The mixture A₅B₂C₂ in a one-dimensional trap, with contact forces

Five bosons A of mass 2, two bosons B of mass 2 and two bosons C of mass 1 move in ℝ, each with p²/2m + ½mx² (ħ = ω = 1). A pair at distance r has V = −0.25δ(r) for AA, V = 0.25δ(r) for AB, V = δ(r) for AC, V = 0.25δ(r) for BB, V = −0.25δ(r) for BC and V = −0.5δ(r) for CC. E is the ground-state energy.

Bounds, including those on the pairs' levels, are rounded outwards (lower ones down, upper ones up). The gap and percentages come from the printed numbers.

The total mass is 10 + 4 + 2 = 16. Post's identity makes H − 1/2 a sum of pair terms ½wp² + ½kr² + V, with k = mm′/16 and w = (m + m′)²/(16mm′). For gδ(r) the lowest level is η√(wk), where 2Γ(¾ − η/2)/Γ(¼ − η/2) = −γ and γ = g/(w³k)^¼.
pair | number | k | w | √(wk) | γ | η | level ≥
AA | 10 | 1/4 | 1/4 | 0.25000 | −1.000 | −0.34242 | −0.0857
AB | 10 | 1/4 | 1/4 | 0.2500 | 1.000 | 0.8927 | 0.2231
AC | 10 | 1/8 | 9/32 | 0.1875 | 4.355 | 1.2703 | 0.2381
BB | 1 | 1/4 | 1/4 | 0.2500 | 1.000 | 0.8927 | 0.2231
BC | 4 | 1/8 | 9/32 | 0.1875 | −1.0887 | −0.4499 | −0.0844
CC | 1 | 1/16 | 1/4 | 0.1250 | −2.82843 | −3.9695 | −0.4962
So E ≥ 0.5 − 10 × 0.0857 + 10 × 0.2231 + 10 × 0.2381 + 0.2231 − 4 × 0.0844 − 0.4962 = 3.6443.

The internal kinetic energy of A₅, B₂ and C₂ can be reshared, since any normalized mix of pᵢ − P/N, pⱼ − P′/N′ and two species' relative momentum is conjugate to r, with P and P′ their total momenta. A share s from N bosons of total mass M gives like pairs w = 4s/M, and n unlike pairs √w = Σ√(s(N − 1)²/Mn) + √((M + M′)²/16MM′n). A gives 0.798 (was 5/8) to AA, 0.079 (was 1/4) to AB and 0.123 (was 1/8) to AC; B gives 0.427 (was 5/8) to AB, 0.163 (was 1/4) to BB and 0.41 (was 1/8) to BC; C gives 0.407 (was 5/8) to AC, 0.249 (was 1/4) to BC and 0.344 (was 1/8) to CC (0.11 s to optimize).
pair | w, rounded down | √(wk) | γ | η | level ≥
AA | 0.798 × 2/5 ≥ 0.31920 | 0.2825 | −0.8325 | −0.1559 | −0.0441
AB | [√(0.079 × 4/25) + √(0.427 × 1/40) + √(49/1600)]² ≥ 0.15268 | 0.19537 | 1.4475 | 0.99391 | 0.1941
AC | [√(0.123 × 4/25) + √(0.407 × 1/20) + √(9/200)]² ≥ 0.24509 | 0.1750 | 4.828 | 1.2898 | 0.2257
BB | 0.163 × 1 ≥ 0.16300 | 0.20187 | 1.3782 | 0.98020 | 0.1978
BC | [√(0.41 × 1/16) + √(0.249 × 1/8) + √(9/128)]² ≥ 0.36200 | 0.2127 | −0.9009 | −0.2295 | −0.0489
CC | 0.344 × 2 ≥ 0.68800 | 0.2074 | −1.3238 | −0.7655 | −0.1588
Now E ≥ 0.5 − 10 × 0.0441 + 10 × 0.1941 + 10 × 0.2257 + 0.1978 − 4 × 0.0489 − 0.1588 = 4.1004.

From above take exp(−½Σar²), with a = 0.48 for AA, 0.14 for AB, −0.016 for AC, 0.17 for BB, 0.21 for BC and 0.22 for CC. A pair has ⟨r²⟩ = (1/2)R and ⟨δ⟩ = 1/√(πR), where R is its resistance in a network of conductances a. Modes within A have stiffness 5 × 0.48 + 2 × 0.14 − 2 × 0.016 = 2.648, within B have stiffness 5 × 0.14 + 2 × 0.17 + 2 × 0.21 = 1.46 and within C have stiffness −5 × 0.016 + 2 × 0.21 + 2 × 0.22 = 0.78. Energies are rounded up.
pair | R | (1/4)a(1/m + 1/m′) | (1/4)kR | ⟨V⟩ | all such pairs
AA | 2/2.648 ≈ 0.7553 | 0.1200 | 0.0473 | −0.1622 | 0.0510
AB | (4/5)/2.648 + (1/2)/1.46 + 1/1.2024 ≈ 1.476 | 0.0350 | 0.0923 | 0.1161 | 2.4340
AC | (4/5)/2.648 + (1/2)/0.78 + 1/0.3650 ≈ 3.683 | −0.0060 | 0.1151 | 0.2940 | 4.0310
BB | 2/1.46 ≈ 1.370 | 0.0425 | 0.0857 | 0.1206 | 0.2488
BC | (1/2)/1.46 + (1/2)/0.78 + 1/0.6594 ≈ 2.500 | 0.0788 | 0.0782 | −0.0892 | 0.2712
CC | 2/0.78 ≈ 2.564 | 0.1100 | 0.0401 | −0.1761 | −0.0260
With the centre of mass, E ≤ 7.5100.

So 4.1004 ≤ E ≤ 7.5100. The gap 3.4096 is 53% of the trial state's Σ|⟨V⟩| = 6.38, and resharing closed 12% of Post's. Gaussians of the unrounded widths overshoot the reshared levels by totals of 0.3485 for AA, 0.4016 for AB, 2.0004 for AC, 0.0382 for BB, 0.2964 for BC and 0.0899 for CC, leaving 0.2346 for the trial state's extra kinetic energy and rounding. Whether E is above the free 4.5 stays open.

Changing only AB gives:
V for AB | A's share to AB | Post | reshared | upper
−0.25δ(r) | 0.261 | 0.556 | 0.848 | 4.642
0.125δ(r) | 0.056 | 3.246 | 3.753 | 6.905
0.5δ(r) | 0.12 | 4.122 | 4.488 | 8.571